Diamagnetism and the Landau bound combined

A particle in the plane has H = Π² + V, where Π = p − A and ħ = 2m = 1. The field curl A is B = 9r/2 + 8, and V = r²/2 − 1/r. Enclose its lowest energy E₀ over all angular momenta.

Bounds are rounded outwards (lower ones down, upper ones up). Gaps and percentages come from the rounded numbers as printed.

As [Π₁, Π₂] = iB, Π² − B is a square. By the diamagnetic inequality also Π² ≥ div W − W² for any radial field W, with div W = W′ + W/r. Mixing them in shares θ and 1 − θ gives H ≥ U = V + θB + (1 − θ)(div W − W²).

θ = 0 with W = 1 has
  U = r²/2 − 1/r + (1/r − 1) = r²/2 − 1
  U + 1 = r²/2 ≥ 0
so E₀ ≥ −1.

θ = 2/3 with W = r + 13/4 has
  U = r²/2 − 1/r + (2/3)(9r/2 + 8) + (1/3)(−r² − 13r/2 − 137/16 + 13/(4r)) = r²/6 + 5r/6 + 119/48 + 1/(12r)
  r(U − 3) = r³/6 + 5r²/6 − 25r/48 + 1/12 = (625/768)(r − 8/25)² + r³/6 + 5r²/256 ≥ 0
so E₀ ≥ 3.

Upper bound. Take A azimuthal, of size 3r²/2 + 4r. Radial states see the potential 9r⁴/4 + 12r³ + 33r²/2 − 1/r. The state ψ = e^(−a²r²/2) has ⟨rⁿ⁺²⟩/⟨rⁿ⟩ = (n + 2)/(2a²) and ⟨r⟩ = √π/(2a), and kinetic energy a². So ⟨H⟩ = a² + 9/(2a⁴) + 9√π/a³ + 33/(2a²) − √π·a, which has a minimum near a = 2.54, and a = 5/2 gives E₀ ≤ 25/4 + 72/625 + 72√π/125 + 66/25 − 5√π/2 < 5.60.

So 3.00 ≤ E₀ ≤ 5.60, a gap of 25% of ⟨Π²⟩ (10.2). Numerically (uncertified) E₀ ≈ 5.457. On the same scale the lower bounds −1.00 and 3.00 miss it by 63% and 24%, and the upper by 1.4%.